Concavity in a coupling for Rydberg atoms with blockade on a graph of five sites and five bonds

The bonds ⟨ij⟩ are 1–2, 2–3, 2–4, 2–5, 4–5. Each atom is 0 or 1 (excited, at energy δ), and bonded atoms are never both excited. Each allowed flip has amplitude −g. Bound the lowest eigenvalue E(δ) over the whole range given, and at its midpoint the ground-state mean O of dH/dδ, which is the number of excited sites.
  (a) g = 1; 1 ≤ δ ≤ 3
  (b) g = 2; −1 ≤ δ ≤ 3
  (c) g = 1 on site 2 and 2 elsewhere; 0 ≤ δ ≤ 4

Bounds are rounded outwards (lower ones down, upper ones up). Percentages come from the rounded numbers as printed.

(a) No off-diagonal element is positive, so by Perron–Frobenius some ground state is nonnegative and has every symmetry. Up to the site permutations (1 3) and (4 5), the amplitudes (with their weights) are ψ₁ on 00000 (1), ψ₂ on 10000 (2), ψ₃ on 01000 (1), ψ₄ on 00010 (2), ψ₅ on 10100 (1), ψ₆ on 10010 (4), ψ₇ on 10110 (2). The weight w counts the configurations that share an amplitude. H is symmetric for the squared norm Σ wψ², and ⟨H⟩ = Σ wψ(Hψ)/Σ wψ². On the amplitudes, H acts as
  (Hψ)₁ = −2ψ₂ − ψ₃ − 2ψ₄
  (Hψ)₂ = −ψ₁ + δψ₂ − ψ₅ − 2ψ₆
  (Hψ)₃ = −ψ₁ + δψ₃
  (Hψ)₄ = −ψ₁ + δψ₄ − 2ψ₆
  (Hψ)₅ = −2ψ₂ + 2δψ₅ − 2ψ₇
  (Hψ)₆ = −ψ₂ − ψ₄ + 2δψ₆ − ψ₇
  (Hψ)₇ = −ψ₅ − 2ψ₆ + 3δψ₇

For any positive ψ, the lowest level is a weighted average of the entry-by-entry ratios Hψ/ψ, as the overlap of ψ with that nonnegative ground state shows. So the least ratio is a lower bound (Barta). Barta's bound at the two ends:
  at δ = 1, ψ = (59, 33, 18, 27, 20, 16, 10) gives Hψ = (−138, −78, −41, −64, −46, −38, −22) and E ≥ −19/8 ≥ −2.38
  at δ = 3, ψ = (48, 14, 11, 13, 5, 4, 2) gives Hψ = (−65, −19, −15, −17, −2, −5, 5) and E ≥ −15/11 ≥ −1.37
A minimum of linear functions is concave, so in between E lies above the chord through these bounds: E ≥ −2.885 + 0.505δ.

The trial state (15, 6, 4, 5, 2, 2, 1) gives
  E ≤ [−390 − 252 − 60 − 190 − 28 − 96 − 12 + (72 + 16 + 50 + 8 + 32 + 6)δ]/(225 + 72 + 16 + 50 + 4 + 16 + 2) = (−1028 + 184δ)/385,
so −1.875 ≤ E(2) ≤ −1.71. The midpoint's ground state is a trial state at both ends, so E(midpoint ± s) ≤ E(midpoint) ± sO. Thus (−1.37 + 1.71) ≤ O ≤ (−1.71 + 2.38), or 0.340 ≤ O ≤ 0.670. Numerically (uncertified) E(2) ≈ −1.720 and O ≈ 0.478, so the range is 69% of |O|.

(b) Now
  (Hψ)₁ = −4ψ₂ − 2ψ₃ − 4ψ₄
  (Hψ)₂ = −2ψ₁ + δψ₂ − 2ψ₅ − 4ψ₆
  (Hψ)₃ = −2ψ₁ + δψ₃
  (Hψ)₄ = −2ψ₁ + δψ₄ − 4ψ₆
  (Hψ)₅ = −4ψ₂ + 2δψ₅ − 4ψ₇
  (Hψ)₆ = −2ψ₂ − 2ψ₄ + 2δψ₆ − 2ψ₇
  (Hψ)₇ = −2ψ₅ − 4ψ₆ + 3δψ₇

Barta's bound at the two ends:
  at δ = −1, ψ = (25, 30, 7, 20, 38, 25, 32) gives Hψ = (−214, −256, −57, −170, −324, −214, −272) and E ≥ −8.56
  at δ = 3, ψ = (52, 24, 15, 21, 12, 10, 5) gives Hψ = (−210, −96, −59, −81, −44, −40, −19) and E ≥ −105/26 ≥ −4.04
The chord gives E ≥ −7.43 + 1.13δ.

The trial state (13, 9, 4, 7, 7, 5, 4) gives
  E ≤ [−936 − 1080 − 104 − 644 − 364 − 800 − 272 + (162 + 16 + 98 + 98 + 200 + 96)δ]/(169 + 162 + 16 + 98 + 49 + 100 + 32) = (−4200 + 670δ)/626,
so −6.300 ≤ E(1) ≤ −5.63. The ends then give (−4.04 + 5.63)/2 ≤ O ≤ (−5.63 + 8.56)/2, or 0.795 ≤ O ≤ 1.465. Numerically E(1) ≈ −5.643 and O ≈ 1.094, so the range is 61% of |O|.

(c) Now
  (Hψ)₁ = −4ψ₂ − ψ₃ − 4ψ₄
  (Hψ)₂ = −2ψ₁ + δψ₂ − 2ψ₅ − 4ψ₆
  (Hψ)₃ = −ψ₁ + δψ₃
  (Hψ)₄ = −2ψ₁ + δψ₄ − 4ψ₆
  (Hψ)₅ = −4ψ₂ + 2δψ₅ − 4ψ₇
  (Hψ)₆ = −2ψ₂ − 2ψ₄ + 2δψ₆ − 2ψ₇
  (Hψ)₇ = −2ψ₅ − 4ψ₆ + 3δψ₇

Barta's bound at the two ends:
  at δ = 0, ψ = (56, 55, 9, 39, 55, 39, 39) gives Hψ = (−385, −378, −56, −268, −376, −266, −266) and E ≥ −55/8 ≥ −6.88
  at δ = 4, ψ = (58, 24, 8, 21, 10, 9, 4) gives Hψ = (−188, −76, −26, −68, −32, −26, −8) and E ≥ −13/4 = −3.25
The chord gives E ≥ −6.88 + 0.9075δ.

The trial state (10, 6, 2, 5, 4, 3, 2) gives
  E ≤ [−460 − 480 − 20 − 320 − 128 − 312 − 80 + (72 + 4 + 50 + 32 + 72 + 24)δ]/(100 + 72 + 4 + 50 + 16 + 36 + 8) = (−1800 + 254δ)/286,
so −5.065 ≤ E(2) ≤ −4.51. The ends then give (−3.25 + 4.51)/2 ≤ O ≤ (−4.51 + 6.88)/2, or 0.630 ≤ O ≤ 1.185. Numerically E(2) ≈ −4.527 and O ≈ 0.868, so the range is 64% of |O|.